Extinction rate of a population with splitting, erosion and death by isolation

Each site of an infinite chain is empty (0) or holds a particle (1). Strings of adjacent sites change as follows:
1 → 0 at rate 1
010 → 101 at rate 2
10 → 00 and 01 → 00 at rate 2 each
010 → 000 at rate 1
Bound the gap α above the empty state: the supremum of the rates at which the mean particle number decays exponentially from every finite start.

Bounds are rounded outwards (lower ones down, upper ones up). Percentages come from the printed bounds.

Let [w] count the occurrences of a pattern w, with * for any site, and let a prime denote the expected rate of change. Empty sites can be eliminated, as in [10] = [1] − [11]. Then
[1]′ = −4[1] + 2[11] + [111]
[11]′ = −6[11] + 4[1*1] − 2[1*11] − 2[11*1] + 4[1111]
[1*1]′ = 2[1] − 4[11] − 16[1*1] + 12[111] + 4[1**1] + 3[1*11] + 3[11*1] − 6[1111] − 2[1**11] + 2[1*111] − 2[11**1] + 2[111*1]
[111]′ = −7[111] + 2[1*11] + 2[11*1] − 4[11*11] + 4[11111]

Lower bounds. These equations need not close. It is enough to find a combination F, at least a multiple of the particle number, with F′ ≤ −γF in every finite configuration; then α ≥ γ.
- F = [1] has F′ = −4[1] + 2[11] + [111]. On the configurations 1, 11, 101, 111, 1001, 1011, 1101, 1111, −F′/F is 4.00, 3.00, 4.00, 2.33, 4.00, 3.33, 3.33, 2.00. In general −F′ − F = 3[01] + [011] ≥ 0, so α ≥ 1.
- F = 20[1] + 13[11] has F′ = −80[1] − 38[11] + 52[1*1] + 20[111] − 26[1*11] − 26[11*1] + 52[1111]. On the configurations 1, 11, 101, 111, 1001, 1011, 1101, 1111, −F′/F is 4.00, 3.74, 2.70, 2.84, 4.00, 3.45, 3.45, 2.44. In general −F′ − 1.39F = 0.13[1] + 0.07[01] + 124[011] + 26[0010] + 26[0100] ≥ 0, so α ≥ 1.39.
- F = 4[1] − [11] + [1*1] + 6[111] = 3.5[1] + 0.5[010] + [101] + 6.5[111] has F′ = −14[1] + 10[11] − 20[1*1] − 26[111] + 4[1**1] + 17[1*11] + 17[11*1] − 10[1111] − 2[1**11] + 2[1*111] − 2[11**1] − 24[11*11] + 2[111*1] + 24[11111]. On the configurations 1, 11, 101, 111, 1001, 1011, 1101, 1111, −F′/F is 3.50, 2.57, 5.33, 4.00, 3.00, 2.58, 2.58, 3.33. In general −F′ − 2.2F = 1.2[001] + 1.4[011] + 28[0111] + 2[00010] + 2[01000] + 23[01010] + 5[11011] ≥ 0, so α ≥ 2.2.

Upper bounds. Ending the process once its particles span more than 3 sites only speeds the decay. The shapes 1, 11, 101, 111 then have the generator G = [[−8,0,2,0], [6,−6,0,0], [12,0,−16,0], [0,6,1,−7]]. The vector f = (0, 1, 0, 4) has −Gf = (0, 6, 0, 22) ≤ 6.00f, so α ≤ 6.00. Widths 2, 4, 6, 9, 12 with f optimized give 6.00, 4.10, 3.615, 3.5560, 3.5536 (the last in 3 s).

An F with F′ ≥ −γF likewise gives α ≤ γ. Linear programs over the patterns up to each length, verified in integers, give:
length | α ≥ | α ≤ | seconds
1 | 1.00 | 4.00 | 0.2
2 | 1.39 | 4.00 | 0.2
3 | 2.25 | 3.71 | 0.2
4 | 2.88 | 3.67 | 0.2
5 | 3.39 | 3.579 | 0.3
6 | 3.527 | 3.5590 | 0.7
8 | 3.5520 | 3.5536 | 18

So 3.5520 ≤ α ≤ 3.5536, a width of 0.045% of the upper bound. Counts of single sites reach 28% of the upper bound.